Two qubits with XY exchange, and two modes with longitudinal and transverse coupling

With Pauli matrices X, Y, Z and untruncated oscillators a and b, in units of a's quantum,
H = 0.5(Z₁ + Z₂) + X₁X₂ + Y₁Y₂ + a†a + b†b + (0.3Z₁ + 0.15Z₂)(a + a†) + 0.6X₁(b + b†).
Bound the ground energy E from below, by sums of squares and by constraints on the ground state's moments.

Bounds are rounded outwards (lower ones down, upper ones up). Gaps and percentages come from the printed numbers, unless stated otherwise.

H is real and commutes with Z₁Z₂(−1)^(b†b). A Ritz state with up to 8 quanta gives E ≤ −2.15545496, which is S ≈ 0.155 below the uncoupled level at −2.000. Dropping the squares A†A with A = 0.3Z₁ + 0.15Z₂ + a and A†A with A = 0.6X₁ + b leaves −0.4725 + 0.5(Z₁ + Z₂) + X₁X₂ + Y₁Y₂ − 0.09Z₁Z₂, so E ≥ −2.3825, a gap of 1.5 S.

Any other squares A†A may be dropped too, if what remains acts on the qubits alone. Letting A combine a, a†, b, b† and qubit operators of the same symmetry gives −2.1759, closing 91% of that gap. Further terms in A, the best pair first, with the runners-up in brackets:
Y₁Y₂b and Y₁Y₂b†: −2.1663, 95% closed (in their place, the pair with Z₁Z₂b would reach about −2.1665 and that with iY₁b −2.1681).
iY₁a and iY₁a†: −2.1579, 99% closed (in their place, the pair with iY₂a would reach about −2.1579 and that with X₁Z₂a −2.1595).
iY₁X₂b and iY₁X₂b†: −2.1568, 99% closed (in their place, the pair with Z₂b would reach about −2.1569 and that with Z₁b −2.1569).

Pruned and rounded, such a certificate is H = R + Σ Qᵢⱼvᵢ†vⱼ, with Q positive semidefinite and given by its lower triangle:
v = (Z₁, Z₂, X₁X₂, iY₁X₂, Y₁Y₂, a, a†),
Q = [0.444; −0.017, 0.036; −0.118, 0.021, 0.042; 0.447, −0.057, −0.139, 0.502; 0.133, −0.023, −0.045, 0.157, 0.052; 0.252, 0.157, 0.015, 0.055, −0.017, 0.992; 0.048, −0.007, −0.015, 0.055, 0.017, 0, 0.008].
v = (X₁, iY₁, Z₁X₂, iZ₁Y₂, b, b†),
Q = [0.56; −0.112, 0.028; −0.079, 0.025, 0.034; 0.416, −0.098, −0.092, 0.365; 0.443, −0.042, 0.046, 0.155, 0.926; 0.157, −0.042, −0.046, 0.155, 0, 0.074].
Expanding reproduces H's terms with oscillators, for example:
Z₁a: 0.252 + 0.048 = 0.3
Z₂a: 0.157 − 0.007 = 0.15
X₁b: 0.443 + 0.157 = 0.6
a†a: 0.992 + 0.008 = 1
b†b: 0.926 + 0.074 = 1
iY₁b: 0.042 − 0.042 = 0
X₁X₂a: 0.015 − 0.015 = 0
iY₁X₂a: −0.055 + 0.055 = 0
Y₁Y₂a: −0.017 + 0.017 = 0
Z₁X₂b: 0.046 − 0.046 = 0
What remains is R = −2.145 − 0.002(Z₁ − Z₂) + 0.056(X₁X₂ − Z₁Z₂) + 0.054Y₁Y₂, whose lowest eigenvalue gives E ≥ −2.203. This short version closes 79% of the first gap.

Allowing every A that is linear in the oscillators is the same as minimizing ⟨H⟩ over moments of degree 2 with all ⟨A†A⟩ ≥ 0, and gives −2.15564. An eigenstate also has ⟨[H, O]⟩ = 0, which that optimum violates. Of the most violated cases, these four gain most, with shares from unrounded bounds:
[H, Z₂b²] = −1.2X₁Z₂b − 2Z₂b² − 2i(X₁Y₂b² − Y₁X₂b²) has the mean −0.063. Imposed alone, it closes 50% of what is left.
[H, Z₁X₂b] = −0.6iY₁X₂ − 2iY₁b − Z₁X₂b + iZ₁Y₂b + 0.3i(Z₁Y₂ab + Z₁Y₂a†b) − 1.2i(Y₁X₂b² + Y₁X₂b†b) has the mean 0.016. Imposed alone, it closes 26% of what is left.
[H, X₁Z₂b] = −0.6Z₂ − 2iY₂b − X₁Z₂b + iY₁Z₂b + 0.6i(Y₁Z₂ab + Y₁Z₂a†b) has the mean 0.013. Imposed alone, it closes 23% of what is left.
[H, iY₂b] = −0.6iX₁Y₂ + X₂b − iY₂b − 2X₁Z₂b + 0.3(X₂ab + X₂a†b) has the mean 0.016. Imposed alone, it closes 23% of what is left.
A ground state has ⟨O†[H, O]⟩ ≥ 0 as well, since O cannot lower its energy. The cases that limit the fourth moments are
O = a²: ⟨0.6Z₁a†²a + 0.3Z₂a†²a + 2a†²a²⟩ ≤ 0.
O = ab: ⟨0.6X₁a†b†a + 0.3Z₁a†b†b + 0.15Z₂a†b†b + 2a†b†ab⟩ ≤ 0.
O = b²: ⟨1.2X₁b†²b + 2b†²b²⟩ ≤ 0.

In the table O runs over the products whose commutator fits the degree, and ⟨Oᵢ†[H, Oⱼ]⟩ is a positive matrix.
constraints | moments | lower bound | gap/S | time
degree 2: squares | 65 | −2.15564 | 0.0012 | 20 ms
and [H, O] | 65 | −2.155482 | 1.7e-4 | 20 ms
and O†[H, O] | 65 | −2.155477 | 1.4e-4 | 50 ms
degree 4: squares alone | 291 | −2.15564 | 0.0012 | 0.3 s
and O†[H, O] for O = a², ab, b² | 291 | −2.1554561 | 7.4e-6 | 0.2 s
and [H, O] | 291 | −2.15545522 | 1.7e-6 | 0.3 s
and O†[H, O] | 291 | −2.15545497* | 6.5e-8 | 0.8 s
*Proved, but the solver was too inaccurate to tell whether these constraints give more.
Squares of degree 4 alone gain nothing, as their quartic terms cannot cancel. The solver's residuals are bounded with the ground state's ‖aᵏψ‖ ≤ 0.45ᵏ and ‖bᵏψ‖ ≤ 0.6ᵏ, which follow from taking those powers for O. Maximizing ⟨H⟩ under the last row's constraints gives E ≤ −2.1554549 with no trial state.

With ⟨H⟩ held below the Ritz bound, the sixth row encloses these moments of the equal mixture of ground states:
moment | first row's optimum (uncertified) | proved
⟨Z₁⟩ | −0.016 | [−0.0174, −0.0173]
⟨Z₂⟩ | −0.068 | [−0.0683, −0.0682]
⟨X₁X₂⟩ | −0.983 | [−0.9819, −0.9818]
⟨Y₁Y₂⟩ | −0.878 | [−0.8788, −0.8787]
⟨Z₁a⟩ | −0.032 | [−0.0324, −0.0323]
⟨Z₂a⟩ | 0.015 | [0.0147, 0.0148]
⟨X₁b⟩ | −0.279 | [−0.2768, −0.2767]
⟨a²⟩ | 0.008 | [0.0074, 0.0075]
⟨a†a⟩ | 0.002 | [0.0019, 0.0020]